Is there a gap in a qubit chain with the move 0011 ↔ 0101 ↔ 1001?

Each site of an infinite chain has the states |0⟩, |1⟩, and H = Σhᵢ, where hᵢ acts on 4 consecutive sites as 2P₁ + P₂, with orthogonal projectors on
P₁: |0011⟩ + 2|0101⟩ − |1001⟩
P₂: the span of |0001⟩, |1101⟩
Bound Δ, the infimum of the positive spectrum over all finite defects and domain walls between zero-energy states.

Lower bounds on the levels εₘ are rounded down.

The moves conserve the count N(1). Up to period 3, the repeating patterns on which no term acts are 0 and 1.

On 5 sites, h₁+h₂ splits the strings on which it acts into connected classes:
00001 (and 6 more with this spectrum): 1
00011 00101 01001: [[4,2,−1], [2,4,−2], [−1,−2,1]]/3, characteristic polynomial x(3x² − 9x + 5), eigenvalues 0, (9 − √21)/6, (9 + √21)/6
00110 01010 10010: [[1,2,−1], [2,4,−2], [−1,−2,1]]/3, eigenvalues 0 (×2), 2
00111 01011 10011 10101 11001: [[1,2,−1,0,0], [2,4,−2,0,0], [−1,−2,2,2,−1], [0,0,2,4,−2], [0,0,−1,−2,1]]/3, eigenvalues 0 (×3), 5/3, 7/3

On 7 sites, h₁+h₂+h₃+h₄ has these lowest classes:
0000110 0001010 0010010: [[4,2,−1], [2,7,−2], [−1,−2,1]]/3, characteristic polynomial (x − 1)(3x² − 9x + 1), eigenvalues (9 − √69)/6, 1, (9 + √69)/6
the 12 strings connected to 0000111: eigenvalues 0.0538, 0.0923, 0.293, 0.727, …
the 9 strings connected to 0001110: characteristic polynomial x²(81x⁷ − 891x⁶ + 3861x⁵ − 8478x⁴ + 10081x³ − 6408x² + 1966x − 209), eigenvalues 0 (×2), 0.211, 0.723, 0.782, 1.20, …
the 19 strings connected to 0001111: eigenvalues 0 (×2), 0.105, 0.178, 0.310, 0.638, …
0011110 0101110 1001110 1010110 1100110 1101010 1110010: [[1,2,−1,0,0,0,0], [2,4,−2,0,0,0,0], [−1,−2,2,2,−1,0,0], [0,0,2,4,−2,0,0], [0,0,−1,−2,2,2,−1], [0,0,0,0,2,7,−2], [0,0,0,0,−1,−2,1]]/3, characteristic polynomial x³(27x⁴ − 189x³ + 444x² − 378x + 64), eigenvalues 0 (×3), 0.222, 1.64, 2.27, 2.87
the 9 strings connected to 0011111: characteristic polynomial x³(81x⁶ − 810x⁵ + 3078x⁴ − 5454x³ + 4366x² − 1226x + 93), eigenvalues 0 (×3), 0.120, 0.325, 1.64, 2.26, …

Lower bounds. Let εₘ be the least nonzero level of m consecutive terms with open ends. Terms more than 3 apart commute, so their products are ≥ 0, and ‖h‖ ≤ 2. Squaring the block and adding its translates, as Knabe did, then gives Δ ≥ (mεₘ − 3² × 2)/(m − 3), which no length below makes positive. A semidefinite program also looks for a γ for which H² − γH splits into positive m-term pieces and positive distant products, so Δ ≥ γ.
m | largest matrix | εₘ ≥ | in the class of | unknowns in the program | γ | seconds
4 | 19 | 0.0538 | 0000111 | 68 | fails (≈ −1.3) | 0.09
5 | 33 | 0.0296 | 00001111 | 344 | fails (≈ −0.48) | 0.2
6 | 65 | 0.0182 | 000011111 | – | not run | 0.05
7 | 120 | 0.0122 | 0000111111 | – | not run | 0.1
8 | 228 | 0.00872 | 00001111111 | – | not run | 0.2

Upper bounds. H maps a finite defect in such patterns only to other shapes and positions of it, and any positive level among these is at least Δ (z is the Bloch phase per step, tried at ±1). A search of hundreds of defects for low levels gave these examples:
- …000 110001 000…, …000 1010001 000… and …000 10010001 000… form a closed class, which stays in place. On it 3H = [[7,2,−1], [2,10,−2], [−1,−2,7]]. Here the lowest level is 2.
- …000 1 000… cannot move. On it H = 1.
- …111 00 111… and …111 010 111… form a closed class, which travels in steps of 1. On it 3H = [[2−z−z⁻¹,−2+2z⁻¹], [−2+2z,7]]. Its rank is 1 at z = 1, with null vector (1, 0), but 2 at z = −1. So a band rises continuously from zero, as about 0.14 times the squared change in wave number.

Hence Δ = 0, and no block of any length could give a positive bound.